Six strictly correlated electrons in a row of two Gaussian dots

On a continuous line, the density ρ is a sum of normalized peaks, with weights 3 for exp(−0.5x²) and 3 for exp(−0.25(x − 4)²). Pairs at distance d repel with w = 1/(d + 1). V is the least mean repulsion of any plan, a joint distribution of the six positions with density ρ.

Bounds on the repulsion are rounded outwards (lower ones down, upper ones up). Gaps come from the printed numbers.

Let N(x) be the mean number to the left of x. For falling, convex w, Seidl's plan is optimal (Colombo, De Pascale and Di Marino): draw t uniformly from (0, 1), and put the electrons where N(x) = t, t + 1, t + 2, t + 3, t + 4 and t + 5. It keeps the count in every interval as steady as whole numbers allow. Here the electrons' territories meet at x = −0.43, 0.42, 1.66, 3.39 and 4.61.

To bound its energy, cut t into K equal slices. Since w is convex, a pair's mean repulsion in a slice is at least w at its mean distance (Jensen), and at most the chord of w there, drawn across all distances that the positions' ranges allow (w at the least, if they are unbounded). For K = 5, with the chords from unrounded positions:
t | ranges of the positions | mean positions | repulsion ≥ | ≤
0 to 0.2 | −∞ to −1.50, −0.43 to −0.26, 0.42 to 0.60, 1.66 to 2.07, 3.39 to 3.64, 4.61 to 4.88 | −1.940, −0.344, 0.506, 1.859, 3.518, 4.743 | 4.339 | 4.579
0.2 to 0.4 | −1.50 to −1.11, −0.26 to −0.09, 0.60 to 0.80, 2.07 to 2.47, 3.64 to 3.88, 4.88 to 5.19 | −1.2900, −0.1722, 0.6974, 2.2741, 3.7626, 5.0315 | 4.446 | 4.492
0.4 to 0.6 | −1.11 to −0.84, −0.09 to 0.08, 0.80 to 1.03, 2.47 to 2.82, 3.88 to 4.12, 5.19 to 5.57 | −0.971, −0.006, 0.913, 2.652, 4.000, 5.372 | 4.435 | 4.476
0.6 to 0.8 | −0.84 to −0.62, 0.08 to 0.24, 1.03 to 1.31, 2.82 to 3.12, 4.12 to 4.36, 5.57 to 6.12 | −0.73, 0.16, 1.17, 2.98, 4.24, 5.82 | 4.361 | 4.403
0.8 to 1 | −0.62 to −0.43, 0.24 to 0.42, 1.31 to 1.66, 3.12 to 3.39, 4.36 to 4.61, 6.12 to ∞ | −0.53, 0.33, 1.48, 3.26, 4.48, 6.74 | 4.164 | 4.379

Averaging over the slices, with the last upper bound standing for V in gap/V:
K | V ≥ | V ≤ | gap/V | time
1 | 4.32 | 6.86 | 58% | 0.01 s
2 | 4.33 | 4.94 | 14% | 0.02 s
5 | 4.3490 | 4.4658 | 2.7% | 0.04 s
20 | 4.3535 | 4.3663 | 0.29% | 0.1 s
100 | 4.35414 | 4.35548 | 0.031% | 0.6 s
500 | 4.354206 | 4.354382 | 0.0040% | 3 s

The dual certificate is the Kantorovich potential u, whose slope at x is the leftward force from the other electrons when one is at x. With u(−∞) = 0, uncertified and from unrounded positions:
x | ρ | N(x) | the others | u′ | u
−2 | 0.16 | 0.068 | −0.4, 0.5, 1.8, 3.5, 4.7 | 0.31 | 1.18
−1 | 0.73 | 0.477 | 0.0, 0.9, 2.6, 4.0, 5.3 | 0.47 | 1.58
0 | 1.2 | 1.507 | −1.0, 0.9, 2.7, 4.0, 5.4 | 0.15 | 1.95
1 | 0.82 | 2.575 | −0.9, 0.1, 2.8, 4.1, 5.5 | −0.16 | 1.91
2 | 0.47 | 3.168 | −1.6, −0.3, 0.6, 3.6, 4.8 | −0.09 | 1.78
3 | 0.67 | 3.715 | −0.7, 0.2, 1.2, 4.3, 5.9 | 0.02 | 1.76
4 | 0.85 | 4.500 | −1.0, 0.0, 0.9, 2.7, 5.4 | −0.13 | 1.71
5 | 0.66 | 5.281 | −1.3, −0.2, 0.7, 2.2, 3.7 | −0.35 | 1.46
6 | 0.31 | 5.764 | −0.7, 0.2, 1.3, 3.1, 4.3 | −0.27 | 1.14
7 | 0.089 | 5.949 | −0.5, 0.4, 1.6, 3.3, 4.5 | −0.18 | 0.92

Moving the peaks, with their shapes fixed (K = 200):
centres | V ≥ | V ≤
0, 2 | 5.63523 | 5.63589
0, 3 | 4.92007 | 4.92067
0, 6 | 3.70338 | 3.70389
0, 8 | 3.37553 | 3.37607